Pairing of 12 active spin-½ atoms in shells of a 2:1 prolate trap: quasi-spin bounds

The model keeps five levels at ε = 0, 1, 2, 3, 4 (in model units), with room for 1, 1, 3, 3, 6 time-reversed pairs. Of the 12 spin-½ atoms, one in level 3 and one in level 4 stay unpaired (seniority 2), and their fixed energy 5 is left out. With p_j pairs in level j, and S₊ = Σ S_j₊ creating a pair in any state,
H = 2 p₂ + 4 p₃ + 6 p₄ + 8 p₅ − G S₊S₋, G = 0.8.
Bound the lowest energy E in this sector.

Bounds are rounded outwards (lower ones down, upper ones up), and the terms that go into them to the safe side. Gaps come from the printed numbers, unless stated otherwise.

Blocking leaves Ω = 1, 1, 2, 2, 6 places for 5 pairs. The levels are quasi-spins 1/2, 1/2, 1, 1, 3, with S_j₊S_j₋ = p_j(Ω_j − p_j + 1). The Fermi sea p = (1, 1, 2, 1, 0) gives E ≤ 16 − 0.8·(1·1 + 1·1 + 2·1 + 1·2) = 11.2. The total quasi-spin is ≤ 6, so its Casimir gives S₊S₋ ≤ 5·8 = 40 and E ≥ 16 − 0.8·40 = −16. The state φ that attains 40 fills each level to 5/12, and has energy (5/12)·70 − 32 ≤ −2.83.

Pair vibrations (RPA). Close the lowest three levels, with four pairs and energy 10. Let b = S_j₋/√Ω_j above and S_j₊/√Ω_j below. Then b†b is at most the number of excitations and [b, b†] ≤ 1, so Bogoliubov's sum of squares for true bosons, if stable, still bounds H from below. Give the bosons the coupling 0.15, and bound the other 0.65 of G by the Casimir. The modes solve
1/z + 1/(z − 2) + 2/(z − 4) + 2/(6 − z) + 6/(8 − z) = 1/0.15.
At z = 5.125 the left side is at most 0.1952 + 0.3200 + 1.7778 + 2.2858 + 2.0870 < 1/0.15, so this chemical potential is stable, and the roots below that are ≤ 0.152, 2.174 and 4.762. Their shifts from the closed levels give the zero-point energy, and the extra pair counts at the chemical potential, so E ≥ 10 + 5.125 − (0.152 − 0) − (2.174 − 2) − (4.762 − 4) − 0.65·40 ≥ −11.97.

Schur complement. The state φ draws 5 of 12 places without replacement, so its energy variance is (5·7/11)·[492/12 − (70/12)²] ≤ 22.185. Orthogonal to φ the quasi-spin is ≤ 5, so S₊S₋ ≤ 4·7 and H ≥ 16 − 0.8·28 = −6.4. With φ's energy rounded down, the lower root of (−2.834 − E)(−6.4 − E) = 22.185 gives E ≥ −9.66.

Two-level pieces. Write H as a sum of four pieces, each with one step of the spectrum and a share of G, so that E is at least the sum of their minima. With q pairs above level k, a piece is tridiagonal in q, for two quasi-spins that Perron–Frobenius makes maximal.
k | piece | quasi-spins | q | lowest ≥
1 | 2 q − 0.096 S₊S₋ | 1/2, 11/2 | 4 to 5 | 4.668
2 | 2 q − 0.184 S₊S₋ | 1, 5 | 3 to 5 | 0.179
3 | 2 q − 0.256 S₊S₋ | 2, 4 | 1 to 5 | −4.523
4 | 2 q − 0.264 S₊S₋ | 3, 3 | 0 to 5 | −6.563
Piece 1 has diagonal (4.832, 6.64) and off-diagonal −0.096·(√35). Shifted by −4.668, its pivots are 0.164, 0.0052 > 0.
Piece 2 has diagonal (1.216, 2.48, 4.48) and off-diagonal −0.184·(√56, √60). Shifted by −0.179, its pivots are 1.04, 0.473, 0.0037 > 0.
Piece 3 has diagonal (−1.072, −1.12, −0.144, 1.856, 4.88) and off-diagonal −0.256·(√56, √108, √120, √80). Shifted by 4.523, its pivots are 3.45, 2.34, 1.35, 0.569, 0.19 > 0.
Summing all four, E ≥ −6.24.

Barta. No off-diagonal element of H is positive, so E is at least the least local energy Hψ/ψ of any ψ > 0. With the amplitude Π x_j^p_j on each placement of the 5 pairs, Hψ/ψ = Σ 2ε_j p_j − G[5 + (Σ p_j/x_j)(Σ (Ω_j − p_j) x_j)]. For x = 1, 0.92, 0.77, 0.6, 0.49, the five lowest of the 35 fillings p and the highest are
(0, 0, 0, 0, 5): 40 − 0.8·(5 + 10.205·5.15) ≥ −6.05
(1, 0, 0, 0, 4): 32 − 0.8·(5 + 9.164·4.64) ≥ −6.02
(1, 1, 2, 1, 0): 16 − 0.8·(5 + 6.352·3.54) ≥ −5.99
(1, 1, 1, 2, 0): 18 − 0.8·(5 + 6.719·3.71) ≥ −5.95
(1, 0, 0, 1, 3): 30 − 0.8·(5 + 8.79·4.53) ≥ −5.86
(0, 1, 2, 0, 2): 26 − 0.8·(5 + 7.766·4.16) ≥ −3.85
So E ≥ −6.05.

The projected BCS state (S₁₊ + 0.82 S₂₊ + 0.66 S₃₊ + 0.53 S₄₊ + 0.43 S₅₊)⁵|blocked⟩/5! has a squared norm of about 2.82, the t⁵ coefficient of (1 + t) (1 + 0.6724 t) (1 + 0.4356 t)² (1 + 0.2809 t)² (1 + 0.1849 t)⁶. It has ⟨p⟩ ≈ 0.729, 0.637, 1.04, 0.803, 1.79 and, from unrounded values, Σ 2ε_j⟨p_j⟩ ≤ 24.57015 and ⟨S₊S₋⟩ ≥ 37.16679, so E ≤ 24.57015 − 0.8·37.16679 ≤ −5.1632. Barta's least and greatest local energies Hψ/ψ for a converged ψ > 0 (35 components, 8 ms) give −5.1665 ≤ E ≤ −5.1664, with ⟨p⟩ ≈ 0.728, 0.637, 1.04, 0.803, 1.79. That upper bound is a gain of 16.3664 on the sea, of which this projected state misses 0.020%.

The column G = 0.8 gives the gap from each lower bound above to −5.1664, as a share of that gain. The other two use their own gains, and retuned, unrounded bounds.
method | G = 0.2 | G = 0.8 | G = 3.2 | time
Casimir | 590% | 66% | 13% | <1 ms
bosons | 178% | 42% | 8.9% | 70 ms
Schur | 526% | 27% | 0.28% | <1 ms
two-level pieces | 94% | 6.6% | 0.31% | 30 ms
Barta | 84% | 5.4% | 0.24% | 20 ms